The spin population of H in triplet germylene from energy bounds alone

Germylene, GeH₂, lies in the yz plane, with z pointing from Ge along the bisector of its two equal bonds. It has Ge–H = 1.55 Å and ∠HGeH = 119°. Ĥ is the Coulomb Hamiltonian of 6 electrons (28 more are frozen) in 6 orbitals: 8a₁² 4b₂² 9a₁¹ 4b₁¹ of Hartree–Fock (ROHF) in cc-pVDZ, and the 2 virtual combinations closest to the STO-3G space. Its rounded integrals define a finite-basis problem, not the continuum one. Energies are in mEh, with totals counted from E(ROHF) = −2076.427 Eh. The spin-averaged Fock levels are 8a₁ −670 (61% on Ge), 4b₂ −482 (60% on H), 9a₁ −181 (87% on Ge), 4b₁ −102 (100% on Ge), 10a₁ 361 (53% on Ge) and 5b₂ 461 (60% on Ge). Percentages are uncertified weights of orbitals on sets of like atoms and, below, of vectors in excitations i → a of the ROHF determinant (only the largest are listed).

ψ is the lowest of 51 ³B₁ states (in C₂v), and A is the spin population of H, n↑ − n↓ on that atom for the largest S_z, averaged over the 2 such atoms. Operators are projected on these states. Atomic orbitals are the valence STO-3G functions, projected on the active orbitals and Löwdin-orthogonalized. Enclose ⟨A⟩ in ψ from the concavity of the lowest energy of Ĥ + λA, using a sharp floor under the second level and these trial states, found anew at each λ in fixed orbitals: Ritz vectors in the Hartree–Fock determinant's Krylov spaces. Bounds are rounded outwards. Widths are taken from the printed bounds; other table entries, intermediate steps and diagnostics use unrounded values.

As exceptions, the worked example's bounds on ⟨A⟩, its δ, each λ* and ratios quoted in the text come from the printed numbers. The Ritz bound U is rounded up, and Temple's L down.

The ROHF value is 0.0657. A's spectrum lies between A₋ = −1 and A₊ = 1. With ψ as a trial state, the lowest ³B₁ level of Ĥ + λ(A − 0.07) obeys E₀(λ) ≤ E₀(0) + λ(⟨A⟩ − 0.07). So ⟨A⟩ is enclosed by a Ritz bound U ≥ E₀(0) and Temple's L = E − σ²/(β − E) ≤ E₀(±λ), where E and σ are a trial state's mean energy and spread. β is the second level (at λ = 0, 58% 8a₁ → 9a₁) rounded down, and is proved by an untimed Cholesky factorization after lifting the lowest state. λ is in mEh.

Krylov 4 (4 functions) has U = −29.289. At λ = 20, L = −29.7198 − 10.246²/(291 + 29.7198) ≈ −30.048, so ⟨A⟩ ≥ 0.07 + (−30.048 + 29.289)/20 ≈ 0.032. At λ = −20, L = −29.1446 − 10.226²/(286 + 29.1446) ≈ −29.477, so ⟨A⟩ ≤ 0.07 + (−29.289 + 29.477)/20 ≈ 0.080.
λ | E | σ | β | L | ⟨A⟩
−100 | −31.655 | 21.0 | 277 | −33.091 | ≤ 0.109
−50 | −29.480 | 13.2 | 283 | −30.039 | ≤ 0.085
−20 | −29.145 | 10.2 | 286 | −29.477 | ≤ 0.080
−10 | −29.181 | 9.78 | 287 | −29.484 | ≤ 0.090
−5 | −29.227 | 9.68 | 288 | −29.522 | ≤ 0.117
0 | −29.290 | 9.65 | 288 | −29.584 | –
5 | −29.371 | 9.69 | 289 | −29.666 | ≥ −0.006
10 | −29.469 | 9.81 | 290 | −29.771 | ≥ 0.021
20 | −29.720 | 10.2 | 291 | −30.048 | ≥ 0.032
50 | −30.897 | 12.7 | 294 | −31.390 | ≥ 0.027
100 | −34.283 | 17.9 | 299 | −35.242 | ≥ 0.010

Summed over excited states, the uncertified curvature −E₀″(0) is χ = 2×0.298²/318 (58% 8a₁ → 9a₁) + 2×0.117²/399 (51% 9a₁ → 10a₁) + 2×0.175²/542 (77% 4b₂ → 5b₂) + 2×0.112²/626 (35% 4b₂ → 5b₂) + … ≈ 0.000812. If the uncertainty δ = U − L(0) = 0.295 and χ stayed constant, ±λ would give a width of 2δ/λ + χλ, which is least, 0.044, at λ* = √(0.590/0.000812) ≈ 27. Of the actual 0.048, rounding aside, about 46% comes from the errors of L, 34% from curvature and the rest from the error of U. Upper bounds E cannot replace L: doing so at λ = ±1 would claim [0.05523, 0.05594], and miss the true 0.05612.

For each trial space, trying round λ in a range set by λ*, the excitation gap and A's spread, and with the width in units of 0.00961, the distance from ROHF's 0.06573 to the uncertified true 0.05612:
trial | dimension | ms each | δ | λ* | best λ tried | lower | upper | width
ROHF | 1 | <0.1 | 110 | 520 | ±500 | −0.4 | 0.7 | 110
Krylov 2 | 2 | <0.1 | 8.1 | 140 | ±100 | −0.08 | 0.19 | 28
Krylov 4 | 4 | 0.1 | 0.29 | 27 | ±20 | 0.032 | 0.080 | 5.0
Krylov 6 | 6 | 0.2 | 0.015 | 6.1 | ±5 | 0.0513 | 0.0613 | 1.0
Krylov 8 | 8 | 0.2 | 0.00072 | 1.3 | ±1 | 0.0550 | 0.0573 | 0.24

From Krylov 4 to Krylov 8, δ shrinks 400-fold and the width 21-fold. The ROHF value, 0.06573, is first excluded by Krylov 6, and Krylov 8 proves that correlation in this space lowers ⟨A⟩ by 0.0084 to 0.0108. ⟨A⟩ is positive, as Krylov 4 is the first to prove. Of the uncertified shift, −0.00961, changes of spin occupation (chiefly 8a₁ +0.005, 9a₁ −0.012, 4b₁ −0.005, 10a₁ +0.005 and 5b₂ +0.004) supply 0.00306. The other −0.01267 is off-diagonal, A_pq times the spin density matrix, with its largest terms from 4b₂–5b₂ (2×0.245×(−0.0138) ≈ −0.0068), 8a₁–10a₁ (2×0.216×(−0.0103) ≈ −0.0044) and 9a₁–10a₁ (2×0.125×(−0.0108) ≈ −0.0027).

Varying ∠HGeH, with new orbitals but λ kept near its best value above, Krylov 8 gives:
∠HGeH | ROHF value | β − U | δ | λ | lower | upper
90° | 0.0614 | 294 | 0.0012 | ±2 | 0.0537 | 0.0567
119° | 0.0657 | 317 | 0.00072 | ±1 | 0.0550 | 0.0573
140° | 0.0671 | 265 | 0.0023 | ±2 | 0.0447 | 0.0488
160° | 0.0575 | 180 | 0.031 | ±5 | 0.002 | 0.020